A correlation in the Ising ferromagnet in a field on a two-dimensional net with coordination 5 and 6

The infinite net has sites A, B and C in each cell (x,y). The bonds are A–A(1,0), A–B, A–B(1,0), A–C(0,−1), B–B(1,0), B–C, B–C(−1,0), C–C(1,0) and their translates, where a bare letter means cell 0. Each site has a spin + or −, and δᵢⱼ is 1 for equal spins and 0 otherwise, while uᵢ is 1 for + and 0 for −. The Boltzmann weight has a factor (4/3)^δᵢⱼ for each bond and (4/3)^uᵢ for each site. Up to a shift of the energy's zero, that is H = −ΣJσᵢσⱼ − hΣσᵢ with βJ = 0.144 and βh = 0.144. Bound ⟨δᵢⱼ⟩ on sites B and C(−1,0), averaged over the lattice's symmetries, in any periodic Gibbs state.

Bounds are rounded outwards (lower ones down, upper ones up), and the gaps between them come from the printed numbers.

Averaging over lattice symmetries keeps a state Gibbs. In a Gibbs state any finite set of free sites has Boltzmann probabilities given its boundary (the Dobrushin–Lanford–Ruelle equations), but the boundary's distribution is unknown. So any quantity's average lies between its least and greatest conditional mean, and terms that average to zero by symmetry may be added to it first. The tables give these conditional means, with one boundary state for each distinct row of means, and in each ⟨X⟩ is the wanted average.

Let site 0 = A be free, with the boundary 1 = A(1,0), 2 = A(−1,0), 3 = B, 4 = B(1,0), 5 = C(0,−1). Take X = (δ₀₃ + δ₀₄)/2, Y = (δ₁₄ + δ₂₃)/2, V = u₀ and W = (u₁ + u₂ + u₅)/3. By symmetry ⟨X⟩ = ⟨Y⟩ and ⟨V⟩ = ⟨W⟩.
boundary | odds +:− | X | Y | V | W | X + (1/15)(X − Y) − (1/6)(V − W) | X + (1/13)(X − Y) + (1/4)(V − W)
+++++ | 4096:729 | 0.849 | 1 | 0.849 | 1 | 0.864 | 0.800
++++− | 256:81 | 256/337 | 1 | 256/337 | 2/3 | 0.728 | 0.764
+++−+ | 256:81 | 1/2 | 1/2 | 256/337 | 1 | 0.540 | 0.440
+++−− | 16:9 | 1/2 | 1/2 | 16/25 | 2/3 | 0.504 | 0.493
++−−+ | 16:9 | 9/25 | 0 | 16/25 | 1 | 0.444 | 0.298
++−−− | 1:1 | 1/2 | 0 | 1/2 | 2/3 | 0.561 | 0.497
+−+++ | 256:81 | 256/337 | 1/2 | 256/337 | 2/3 | 0.761 | 0.8029
+−++− | 16:9 | 16/25 | 1/2 | 16/25 | 1/3 | 0.598 | 0.727
+−+−+ | 16:9 | 1/2 | 0 | 16/25 | 2/3 | 0.538 | 0.532
+−+−− | 1:1 | 1/2 | 0 | 1/2 | 1/3 | 0.506 | 0.580
+−−++ | 16:9 | 1/2 | 1 | 16/25 | 2/3 | 0.471 | 0.455
+−−+− | 1:1 | 1/2 | 1 | 1/2 | 1/3 | 79/180 | 0.503
+−−−+ | 1:1 | 1/2 | 1/2 | 1/2 | 2/3 | 0.528 | 0.458
+−−−− | 9:16 | 16/25 | 1/2 | 9/25 | 1/3 | 0.645 | 0.657
−−+++ | 16:9 | 16/25 | 0 | 16/25 | 1/3 | 0.632 | 0.766
−−++− | 1:1 | 1/2 | 0 | 1/2 | 0 | 0.450 | 0.663
−−+−+ | 1:1 | 1/2 | 1/2 | 1/2 | 1/3 | 0.472 | 0.542
−−+−− | 9:16 | 1/2 | 1/2 | 9/25 | 0 | 0.440 | 0.590
−−−−+ | 9:16 | 16/25 | 1 | 9/25 | 1/3 | 0.612 | 0.619
−−−−− | 81:256 | 256/337 | 1 | 81/337 | 0 | 0.704 | 0.801
X + (1/15)(X − Y) − (1/6)(V − W) is least at +−−+−, so ⟨X⟩ ≥ 79/180. X + (1/13)(X − Y) + (1/4)(V − W) is greatest at +−+++, so ⟨X⟩ ≤ 0.8029.

Let site 0 = B be free, with the boundary 1 = A, 2 = A(−1,0), 3 = B(1,0), 4 = B(−1,0), 5 = C, 6 = C(−1,0). Take X = (δ₀₁ + δ₀₂ + δ₀₅ + δ₀₆)/4 and Y = (δ₁₃ + δ₂₄ + δ₃₅ + δ₄₆)/4. By symmetry ⟨X⟩ = ⟨Y⟩.
boundary | odds +:− | X | Y | X + (1/19)(X − Y) | X + (1/6)(X − Y)
++++++ | 16384:2187 | 16384/18571 | 1 | 0.876 | 4577/5306
+++++− | 1024:243 | 0.654 | 3/4 | 0.649 | 0.638
++++−− | 64:27 | 1/2 | 1/2 | 0.500 | 0.500
+++−++ | 1024:243 | 0.8082 | 1/2 | 0.824 | 0.860
+++−+− | 64:27 | 219/364 | 3/4 | 0.594 | 0.577
+++−−+ | 64:27 | 219/364 | 1/4 | 0.620 | 0.660
++−−++ | 64:27 | 64/91 | 0 | 0.740 | 0.821
++−−+− | 4:3 | 15/28 | 1/4 | 0.551 | 0.583
+−++−− | 4:3 | 13/28 | 1/4 | 0.476 | 0.500
+−+−+− | 4:3 | 1/2 | 1 | 9/19 | 0.417
+−+−−− | 3:4 | 15/28 | 3/4 | 0.524 | 0.500
+−−++− | 4:3 | 1/2 | 0 | 0.526 | 0.583
−−++−− | 3:4 | 4/7 | 0 | 0.602 | 0.667
−−+−−− | 27:64 | 64/91 | 1/2 | 0.714 | 0.737
−−−−−− | 243:1024 | 0.808 | 1 | 0.798 | 0.776
X + (1/19)(X − Y) is least at +−+−+−, so ⟨X⟩ ≥ 9/19. X + (1/6)(X − Y) is greatest at ++++++, so ⟨X⟩ ≤ 4577/5306.

Using every such identity gives a linear program for the boundary states' probabilities. Each row below adds one set of free sites, which replaces any that it contains. Gaps are relative to |⟨δᵢⱼ⟩ − 1/2|, the distance from random states, which is 0.145 at the last row's midpoint.
region added | unknowns | ⟨δᵢⱼ⟩ ≥ | ⟨δᵢⱼ⟩ ≤ | gap | time
each single site | 44 | 0.596 | 0.734 | 95% | 0.03 s
A, B | 128 | 0.629 | 0.675 | 32% | 0.05 s
A, A(1,0) | 200 | 0.631 | 0.673 | 29% | 0.1 s
C(0,−1), A | 276 | 0.631 | 0.673 | 29% | 0.2 s
A, A(1,0), B(1,0) | 212 | 0.631 | 0.673 | 29% | 0.07 s
A, B, B(1,0) | 356 | 0.633 | 0.666 | 23% | 0.3 s
A, B, C, B(1,0) | 296 | 0.634 | 0.666 | 22% | 0.2 s
A, B, C, A(1,0), B(1,0) | 588 | 0.639 | 0.652 | 9.0% | 2 s
A, A(1,0), B(1,0), C(1,0), A(2,0), B(2,0) | 620 | 0.6400 | 0.6498 | 6.8% | 1 s
A, B, C, A(1,0), B(1,0), C(1,0), B(2,0) | 908 | 0.6403 | 0.6496 | 6.4% | 4 s

In row 8, the range is [0.551, 0.728] from one region and its own symmetries alone, [0.620, 0.685] with identities between single sites and [0.638, 0.652] with those between pairs. With the weight (4/3)^(δᵢⱼ) changed to w^(δᵢⱼ), row 8 gives [0.541, 0.543] at w = 11/10, [0.578, 0.583] at w = 6/5, [0.837, 0.853] at w = 5/3 and [0.766, 0.988] at w = 5/2.